Sturmian bounds for Li₂H₅¹⁰⁺ as a piece of the square lattice

Nuclei 1–7, of charges 1, 1, 3, 1, 1, 1, 3, are fixed in the xy plane at (0,0), (0,1), (0,2), (1,1), (2,0), (2,1) and (2,2), in units of 0.5. An electron in ℝ³, at distances r₁, …, r₇ from them, has H = −½Δ − 1/r₁ − 1/r₂ − 3/r₃ − 1/r₄ − 1/r₅ − 1/r₆ − 3/r₇ in atomic units. We enclose its ground energy E.

Bounds are rounded outwards (lower ones down, upper ones up), and the ratios Mv/v up for E's lower bound and down for its upper one. Gaps and percentages of −E come from the printed bounds.

The point group C₂v makes the sites within {1,5}, {2,6} and {3,7} equivalent. The table gives the distances Rᵢⱼ, the potential of the other charges Zⱼ, and ⟨H⟩ (rounded up) in each nucleus's own 1s orbital. Distances, overlaps and matrices are shown rounded, but used unrounded.
site | to 1 | to 2 | to 3 | to 4 | to 5 | to 6 | to 7 | Σ Zⱼ/Rᵢⱼ | 1s energy
1 | 0 | 0.5 | 1 | 0.707 | 1 | 1.12 | 1.41 | 10.4 | −7.65
2 | 0.5 | 0 | 0.5 | 0.5 | 1.12 | 1 | 1.12 | 14.6 | −8.47
3 | 1 | 0.5 | 0 | 0.707 | 1.41 | 1.12 | 1 | 9.02 | −13.1
4 | 0.707 | 0.5 | 0.707 | 0 | 0.707 | 0.5 | 0.707 | 15.3 | −8.91
Site 3 gives E ≤ −13.1, and merging all 11 units of charge gives E ≥ −60.5.

In the inner product of −½Δ + k²/2, k/rᵢ = Σₙ Pᵢₙ/n, where Pᵢₙ projects on the n² Sturmians of shell n about site i (hydrogen orbitals, all with exponent k). So H ≥ −k²/2 exactly when K = Σ ZᵢPᵢₙ/n is at most k (Birman–Schwinger). Past shell N, replacing 1/n by 1/(N+1) raises K and gives a lower bound on E, while replacing it by 0 gives an upper bound. As Σₙ Pᵢₙ = 1, either leaves a finite matrix.

For N = 1, K ≤ 5.5 + ½Σ ZᵢPᵢ₁, and that sum's nonzero eigenvalues are those of Mᵢⱼ = S(Rᵢⱼ)Zⱼ, with the overlap S(R) = (1+kR)e^(−kR). For a positive v, the top one lies between the least and greatest (Mv)ᵢ/vᵢ (Collatz–Wielandt). At k = 7.1, S(0.5) = 0.131, S(0.707) = 0.040, S(1) = 0.0067, S(1.12) = 0.0032 and the rest are under 0.0005. Here are M, with its columns summed over equivalent sites, and a v:
M | 1,5 | 2,6 | 3,7 | 4 | v | Mv/v
1 | 1.007 | 0.134 | 0.021 | 0.040 | 1 | 1.224
2 | 0.134 | 1.007 | 0.402 | 0.131 | 1 | 2.075
3 | 0.007 | 0.134 | 3.020 | 0.040 | 2 | 3.111
4 | 0.079 | 0.261 | 0.238 | 1 | 1 | 1.818
So K ≤ 5.5 + 3.111/2 ≤ 7.1, and E ≥ −25.205.
For the upper bound, K ≥ Σ ZᵢPᵢ₁. At k = 3.8, S(0.5) = 0.434, S(0.707) = 0.251, S(1) = 0.107, S(1.12) = 0.075 and S(1.41) = 0.030. Here are M, with its columns summed over equivalent sites, and a v:
M | 1,5 | 2,6 | 3,7 | 4 | v | Mv/v
1 | 1.107 | 0.509 | 0.411 | 0.251 | 1 | 3.859
2 | 0.509 | 1.107 | 1.526 | 0.434 | 2 | 4.084
3 | 0.137 | 0.509 | 3.322 | 0.251 | 3 | 3.874
4 | 0.502 | 0.867 | 1.506 | 1 | 2 | 4.377
So K reaches 3.859 ≥ 3.8, and E ≤ −7.22.

More shells, with k tuned, give these bounds in interval arithmetic. Only functions invariant under C₂v are needed, as the ground state is positive.
N | functions | tail 11/(N+1) | lower | upper | gap/(−E) | time
1 | 4 | 11/2 | −24.8 | −7.5 | 116% | 20 ms
2 | 15 | 11/3 | −17.4 | −10.8 | 44% | 10 ms
3 | 37 | 11/4 | −15.6 | −13.3 | 15% | 20 ms
4 | 73 | 11/5 | −15.16 | −14.37 | 5.3% | 20 ms
6 | 202 | 11/7 | −14.98 | −14.76 | 1.5% | 50 ms
8 | 430 | 11/9 | −14.936 | −14.842 | 0.63% | 0.1 s
12 | 1295 | 11/13 | −14.913 | −14.881 | 0.21% | 1.4 s
14 | 1988 | 11/15 | −14.909 | −14.887 | 0.15% | 3.2 s
From N = 8 to 14 the gap falls like N^−2.6. The upper bound passes site 3's −13.1 by N = 3. An uncertified Ritz calculation in 319 Gaussians gives −14.900.

A cut only misprices the weight beyond it. Here, uncertified, are the N = 14 trial state's weights ⟨Pᵢₙ⟩ in percent, the Gaussians' ⟨1/rᵢ⟩ = −∂E/∂Zᵢ, and the same derivative of the N = 2 lower bound.
site | n=1 | 2 | 3 | 4 | 5 | n>5 | ⟨1/rᵢ⟩ | at N=2
1 | 2.2 | 12.6 | 30.1 | 30.1 | 12.6 | 12.4 | 1.06 | 1.70
2 | 17.1 | 34.7 | 25.8 | 11.4 | 5.1 | 5.9 | 1.68 | 2.10
3 | 30.3 | 26.2 | 22.5 | 13.0 | 3.9 | 4.1 | 1.97 | 3.27
4 | 28.2 | 41.3 | 21.0 | 3.9 | 2.4 | 3.2 | 2.04 | 2.08
So ⟨−½Δ⟩ ≈ −14.90 + 2×1.06 + 2×1.68 + 6×1.97 + 2.04 ≈ 4.4. Cutting only some sites from 8 shells to 2 drops the lower bound from −14.94 to −15.62 for {3,7} (4.6% of −E), −15.50 for {1,5} (3.8%), −15.18 for {2,6} (1.6%) and −15.00 for {4} (0.40%).

Changing the charge of {3,7}, at N = 8:
charge | E
0.75 | [−7.6442, −7.6365]
1.5 | [−9.746, −9.732]
2.25 | [−12.155, −12.121]
3 | [−14.936, −14.842]
3.75 | [−18.16, −17.92]
4.5 | [−21.91, −21.41]
E is concave in it, with slope −2⟨1/r₃⟩. So the chords from 3 to 2.25 and 3.75 prove 1.7 ≤ ⟨1/r₃⟩ ≤ 2.22.